Excited levels of a linear potential with a Yukawa centre, bounded by tangent power laws

In the continuum in three dimensions, H = −∇² + V(r) (ħ = 1, mass ½), with V(r) = r − e^(−2r)/r. A level (n,ℓ) has n radial nodes and angular momentum ℓ. Bound (0,5), (1,4), (2,2), (3,1), (0,6), (1,5), (0,8), (3,4) and (8,1), with errors relative to each level's kinetic energy.

Bounds are rounded outwards (lower ones down, upper ones up). Errors and gaps come from the printed numbers.

Here V′ = 1 + (1 + 2r)e^(−2r)/r² is positive, and V″ = −2(1 + 2r + 2r²)e^(−2r)/r³. If V is a convex function of h(r), each tangent c + a h lies below V and bounds every level from below, by min–max. Concavity gives upper bounds. Any contact radius t is valid. The tables round the best t, and give the tangent's a and c, the level in the potential a h, and the bound that results. Errors are measured from the middle of the node count's intervals, in the last table.

For h = r², rV″ − V′ = (−3/r² − 6/r − 4)e^(−2r) − 1 is negative, so V is concave in h. Then a = 0.5/t + 0.5(1 + 2t)e^(−2t)/t³ and c = 0.5t + (−1.5/t − 1)e^(−2t). The oscillator gives E ≤ c + M√a, with M = 4n + 2ℓ + 3. This is best where t³V′ = t³ + (t + 2t²)e^(−2t) equals 0.5M².
level | M | t | a | c | level of a h | upper | error
(0,5) | 13 | 4.4 | 0.113645 | 2.1998 | 4.3825 | 6.583 | 4.2%
(1,4) | 15 | 4.8 | 0.10417 | 2.400 | 4.841 | 7.25 | 11%
(2,2) | 15 | 4.8 | 0.10417 | 2.400 | 4.841 | 7.25 | 17%
(3,1) | 17 | 5.2 | 0.09616 | 2.600 | 5.272 | 7.88 | 20%
(0,6) | 15 | 4.8 | 0.10417 | 2.3999 | 4.8413 | 7.242 | 3.6%
(1,5) | 17 | 5.2 | 0.09616 | 2.600 | 5.272 | 7.88 | 9.5%
(0,8) | 19 | 5.7 | 0.087720 | 2.8500 | 5.6273 | 8.478 | 2.9%
(3,4) | 23 | 6.4 | 0.07813 | 3.200 | 6.429 | 9.63 | 15%
(8,1) | 37 | 8.8 | 0.05682 | 4.400 | 8.820 | 13.22 | 20%

For h = −1/r^(3/2), rV″ + 5V′/2 = 2.5 + (0.5/r² + 1/r − 4)e^(−2r) is positive, so V is convex in h. Then a = 2√t (t² + e^(−2t) + 2t e^(−2t))/3 and c = 5t/3 + (4t − 1)e^(−2t)/(3t). By scaling, E ≥ c + ε a⁴, where ε is a node-count bound for −∇² − 1/r^(3/2).
level | ε | t | a | c | level of a h | lower | error
(0,5) | −0.0000026274 | 4.1 | 22.695 | 6.834 | −0.697 | 6.13 | 17%
(1,4) | −0.0000036803 | 3.9 | 20.03 | 6.501 | −0.592 | 5.90 | 47%
(2,2) | −0.00002039 | 3.3 | 13.20 | 5.502 | −0.619 | 4.88 | 86%
(3,1) | −0.00003862 | 3 | 10.41 | 5.003 | −0.454 | 4.54 | 114%
(0,6) | −0.0000010193 | 4.5 | 28.64 | 7.500 | −0.686 | 6.81 | 14%
(1,5) | −0.0000013525 | 4.4 | 27.08 | 7.334 | −0.727 | 6.60 | 41%
(0,8) | −0.00000021919 | 5.4 | 45.175 | 9.000 | −0.913 | 8.08 | 11%
(3,4) | −0.0000010267 | 4.5 | 28.64 | 7.500 | −0.691 | 6.80 | 77%
(8,1) | −0.0000011117 | 4.5 | 28.64 | 7.500 | −0.748 | 6.75 | 136%

For h = r, V″ = −2(1 + 2r + 2r²)e^(−2r)/r³ is negative, so V is concave in h. Then a = 1 + (1 + 2t)e^(−2t)/t² and c = (−2/t − 2)e^(−2t). By scaling, E ≤ c + ε a^(2/3), where ε is a node-count bound for −∇² + r.
level | ε | t | a | c | level of a h | upper | error
(0,5) | 6.4931 | 4.3 | 1.0000956 | −0.000454 | 6.493514 | 6.49306 | 0.014%
(1,4) | 6.9993 | 4.7 | 1.000039 | −0.00020 | 6.99948 | 6.9993 | 0.049%
(2,2) | 6.8689 | 4.6 | 1.000049 | −0.00025 | 6.86912 | 6.8689 | 0.39%
(3,1) | 7.4057 | 4.9 | 1.00002 | −0.0001 | 7.4058 | 7.406 | 1.0%
(0,6) | 7.156 | 4.8 | 1.0000312 | −0.000164 | 7.156149 | 7.15599 | 0.0078%
(1,5) | 7.637 | 5.1 | 1.000016 | −0.000089 | 7.637081 | 7.63700 | 0.019%
(0,8) | 8.3982 | 5.6 | 1.00000532 | −0.0000322 | 8.3982298 | 8.398198 | 0.0020%
(3,4) | 9.1684 | 6.1 | 1.000002 | −0.00001 | 9.16841 | 9.1684 | 0.057%
(8,1) | 12.4 | 8.3 | 1.00000 | −1×10⁻⁷ | 12.4000 | 12.400 | 0.53%

A validated node count gives the true levels. They are shown with the gap between the best bounds above and the uncertified kinetic energy and mean radius:
level | E between | envelope gap | ⟨T⟩ | ⟨r⟩
(0,5) | 6.492764 and 6.492765 | 17% | 2.16 | 4.33
(1,4) | 6.99816 and 6.99817 | 47% | 2.34 | 4.66
(2,2) | 6.86004 and 6.86005 | 86% | 2.30 | 4.57
(3,1) | 7.3808 and 7.3809 | 115% | 2.49 | 4.92
(0,6) | 7.155803 and 7.155804 | 14% | 2.39 | 4.77
(1,5) | 7.636516 and 7.636517 | 41% | 2.55 | 5.09
(0,8) | 8.398142 and 8.398143 | 11% | 2.80 | 5.60
(3,4) | 9.16666 and 9.16667 | 77% | 3.06 | 6.11
(8,1) | 12.3780 and 12.3781 | 136% | 4.15 | 8.25

Of the eight steps between these levels in order of energy, the envelopes prove (1,5) < (0,8). Concavity in r² itself (Baumgartner–Grosse–Martin) puts (2,2) below (1,4) and (1,4) below (0,6), in fact by 0.14 and 0.16.